Order of two Bloch levels at R in a simple cubic lattice with space group Pn3̄

A particle in the infinite continuum has H = −∇² + V, with

V = −0.1 C₁ + 0.3 C₂ + 0.05 C₃
C₁ = cos(x + y) − cos(x − y) + cyclic
C₂ = cos x cos y cos z
C₃ = cos(3x + z) − cos(3x − z) + cyclic

Lengths are in units of a/2π and energies of (2πħ/a)²/2m, for a cube of side a. Reciprocal vectors G = (h, j, l) have integer entries, and |G|² = h² + j² + l².

At Bloch vector k = (1/2, 1/2, 1/2), sector A is odd under (x, y, z) → (−x, y + π, z + π) and (y + π, z + π, −x). Sector B is even under (−x, y + π, z + π) and (−y + π, −z + π, x). Bound their lowest levels, E_A and E_B, and Δ = E_B − E_A. “+ cyclic” adds the two images, under x → y → z → x, of all the terms before it in its sum.

Bounds are rounded outwards (lower ones down, upper ones up), and each term in a sum's upper bound is rounded up. Percentages and bounds on Δ come from the printed numbers.

Term by term V ≥ −(0.1×6 + 0.3×1 + 0.05×6) = −1.2, and subdividing the cell proves V ≥ v = −0.454.

Sector A has symmetrized waves of kinetic energy 0.75, 2.75, 4.75, …, of which eight are needed.

function | kinetic energy t | mean square
f₁ = sin(x/2 + y/2) cos(z/2) + cos(x/2 − y/2) sin(z/2) | 0.75 | 1/2
f₂ = sin(3x/2 + y/2 + z/2) − sin(3x/2 + y/2 − z/2) − sin(3x/2 − y/2 + z/2) − sin(3x/2 − y/2 − z/2) + cyclic | 2.75 | 6
f₃ = sin(3x/2 + 3y/2 + z/2) + sin(3x/2 + 3y/2 − z/2) − sin(3x/2 − 3y/2 + z/2) + sin(3x/2 − 3y/2 − z/2) + cyclic | 4.75 | 6
f₄ = sin(5x/2 + y/2 + z/2) + sin(5x/2 + y/2 − z/2) + sin(5x/2 − y/2 + z/2) − sin(5x/2 − y/2 − z/2) + cyclic | 6.75 | 6
f₅ = sin(3x/2 + 3y/2) cos(3z/2) + cos(3x/2 − 3y/2) sin(3z/2) | 6.75 | 1/2
f₆ = sin(5x/2 + y/2 + 3z/2) + sin(5x/2 + y/2 − 3z/2) − sin(5x/2 − y/2 + 3z/2) + sin(5x/2 − y/2 − 3z/2) + cyclic | 8.75 | 6
f₇ = sin(7x/2 + y/2 + z/2) − sin(7x/2 + y/2 − z/2) − sin(7x/2 − y/2 + z/2) − sin(7x/2 − y/2 − z/2) + cyclic | 12.75 | 6
f₈ = sin(7x/2 + y/2 + 3z/2) − sin(7x/2 + y/2 − 3z/2) + sin(7x/2 − y/2 + 3z/2) + sin(7x/2 − y/2 − 3z/2) + cyclic | 14.75 | 6

C₁f₁ = −(3/2) f₁ + (1/2) f₂ + (1/4) f₃
C₂f₁ = −(1/8) f₁ − (1/16) f₂ + (1/16) f₃ + (1/8) f₅
C₃f₁ = −(1/4) f₄ + (1/4) f₆ + (1/4) f₇ + (1/4) f₈
Vf₁ = 0.1125 f₁ − 0.06875 f₂ − 0.00625 f₃ − 0.0125 f₄ + 0.0375 f₅ + 0.0125 f₆ + 0.0125 f₇ + 0.0125 f₈

So f₁ has energy θ = 0.75 + 0.1125 = 0.8625, and squared couplings (after normalization) w₂ = 0.06875²×12 = 363/6400, w₃ = 0.00625²×12 = 3/6400, w₄ = 0.0125²×12 = 0.001875, w₅ = 0.0375² = 9/6400, w₆ = 0.0125²×12 = 0.001875, w₇ = 0.0125²×12 = 0.001875 and w₈ = 0.0125²×12 = 0.001875. Orthogonal to f₁, H ≥ t + v ≥ 2.75 − 0.454 = 2.296. By the Schur complement, any E below 2.296 with Σ w/(t + v − E) ≤ θ − E is a lower bound. At E = 0.822 the sum is (363/6400)/1.474 + (3/6400)/3.474 + (21/6400)/5.474 + 0.001875/7.474 + 0.001875/11.474 + 0.001875/13.474 ≤ 0.0385 + 0.0002 + 0.0006 + 0.0003 + 0.0002 + 0.0002 = 0.0400, and θ − E = 0.0405, so E_A ≥ 0.822. Temple's inequality, with variance Σw = 423/6400 and the second level at least 2.296, gives 0.8625 − (423/6400)/1.4335 ≥ 0.816. V averages 0.1 in f₂, so f₁ + u f₂ has energy (0.8625 − 1.65 u + 34.2 u²)/(1 + 12 u²), and u = 0.034 gives E_A ≤ 0.835.

Sector B starts at t = 0.75, 2.75, 4.75, …, of which eight are needed.

function | t | mean square
g₁ = sin(x/2 + y/2) sin(z/2) + cos(x/2 − y/2) cos(z/2) | 0.75 | 1/2
g₂ = cos(3x/2 + y/2 + z/2) + cos(3x/2 + y/2 − z/2) + cos(3x/2 − y/2 + z/2) − cos(3x/2 − y/2 − z/2) + cyclic | 2.75 | 6
g₃ = cos(3x/2 + 3y/2 + z/2) − cos(3x/2 + 3y/2 − z/2) + cos(3x/2 − 3y/2 + z/2) + cos(3x/2 − 3y/2 − z/2) + cyclic | 4.75 | 6
g₄ = cos(5x/2 + y/2 + z/2) − cos(5x/2 + y/2 − z/2) − cos(5x/2 − y/2 + z/2) − cos(5x/2 − y/2 − z/2) + cyclic | 6.75 | 6
g₅ = sin(3x/2 + 3y/2) sin(3z/2) + cos(3x/2 − 3y/2) cos(3z/2) | 6.75 | 1/2
g₆ = cos(5x/2 + y/2 + 3z/2) − cos(5x/2 + y/2 − 3z/2) + cos(5x/2 − y/2 + 3z/2) + cos(5x/2 − y/2 − 3z/2) + cyclic | 8.75 | 6
g₇ = cos(7x/2 + y/2 + z/2) + cos(7x/2 + y/2 − z/2) + cos(7x/2 − y/2 + z/2) − cos(7x/2 − y/2 − z/2) + cyclic | 12.75 | 6
g₈ = cos(7x/2 + y/2 + 3z/2) + cos(7x/2 + y/2 − 3z/2) − cos(7x/2 − y/2 + 3z/2) + cos(7x/2 − y/2 − 3z/2) + cyclic | 14.75 | 6

C₁g₁ = −(3/2) g₁ + (1/2) g₂ − (1/4) g₃
C₂g₁ = (1/8) g₁ + (1/16) g₂ + (1/16) g₃ + (1/8) g₅
C₃g₁ = (1/4) g₄ + (1/4) g₆ + (1/4) g₇ − (1/4) g₈
Vg₁ = 0.1875 g₁ − 0.03125 g₂ + 0.04375 g₃ + 0.0125 g₄ + 0.0375 g₅ + 0.0125 g₆ + 0.0125 g₇ − 0.0125 g₈

Here θ = 0.75 + 0.1875 = 0.9375, and w₂ = 0.03125²×12 = 3/256, w₃ = 0.04375²×12 = 147/6400, w₄ = 0.0125²×12 = 0.001875, w₅ = 0.0375² = 9/6400, w₆ = 0.0125²×12 = 0.001875, w₇ = 0.0125²×12 = 0.001875 and w₈ = 0.0125²×12 = 0.001875. E must stay below 2.75 − 0.454 = 2.296. At E = 0.92 the sum is (3/256)/1.376 + (147/6400)/3.376 + (21/6400)/5.376 + 0.001875/7.376 + 0.001875/11.376 + 0.001875/13.376 ≤ 0.0086 + 0.0069 + 0.0007 + 0.0003 + 0.0002 + 0.0002 = 0.0169, and θ − E = 0.0175, so E_B ≥ 0.92. Temple's inequality, with variance Σw = 279/6400, gives 0.9375 − (279/6400)/1.3585 ≥ 0.905. V averages 0.25 in g₂, so g₁ + u g₂ has energy (0.9375 − 0.75 u + 36 u²)/(1 + 12 u²), and u = 0.015 gives E_B ≤ 0.932.

So far 0.085 ≤ Δ ≤ 0.11, which already puts A lower. Now let P project on a sector's n functions of least kinetic energy, listed above or not. Ritz's upper bound ignores the rest. Schur's lower bound keeps the couplings to them, but lowers V to −0.454 among them. Aronszajn's lowers W = V + 0.454 ≥ 0 to WP(PWP)⁻¹PW, and also bounds the second level, which Temple's inequality needs.

sector | n | Ritz (upper) | Schur | Aronszajn | Temple | (upper − best lower)/splitting | time
A | 1 | 0.863 | 0.822 | 0.825 | 0.820 | 41% | 7 ms
A | 3 | 0.83436 | 0.83358 | 0.83358 | 0.83111 | 0.85% | 7 ms
A | 7 | 0.83390 | 0.83362 | 0.83362 | 0.83220 | 0.31% | 8 ms
A | 17 | 0.8336370 | 0.8336358 | 0.8336358 | 0.8336256 | 0.0013% | 9 ms
B | 1 | 0.938 | 0.921 | 0.921 | 0.906 | 19% | 8 ms
B | 3 | 0.9264 | 0.9252 | 0.9252 | 0.9223 | 1.3% | 6 ms
B | 7 | 0.92564 | 0.92534 | 0.92534 | 0.92390 | 0.33% | 7 ms
B | 17 | 0.92535956 | 0.92535882 | 0.92535882 | 0.92535224 | 0.00081% | 10 ms

Hence 0.09172182 ≤ Δ ≤ 0.09172376, and A is lower. Among all the levels at this k (uncertified), E_A is band 7 and E_B is band 8.

First-order perturbation theory gives Δ = 0.075. Second order gives 0.8625 − (363/6400)/2 − (3/6400)/4 − (21/6400)/6 − 0.001875/8 − 0.001875/12 − 0.001875/14 ≈ 0.83295 for A, which is provably too low, by about 0.75% of |Δ|. For B it gives 0.9375 − (3/256)/2 − (147/6400)/4 − (21/6400)/6 − 0.001875/8 − 0.001875/12 − 0.001875/14 ≈ 0.92483, which is provably too low, by about 0.58% of |Δ|.

Against E_A ≈ 0.8336359 (from a more precise calculation), at n = 7 the Ritz value, 0.8338992, is 0.0002633 too high and the Schur bound, 0.8336252, is 0.0000107 too low. The omitted part of the state has mean kinetic energy 14 and mean potential 0.04 (uncertified), where the bound assumes −0.454. Giving every omitted function the least of their kinetic energies, 10.75, makes the Schur bound 0.8335371, which multiplies its error by 9.2. Using the floor −1.2 instead makes the Schur bound 0.8336077, which multiplies its error by 2.6.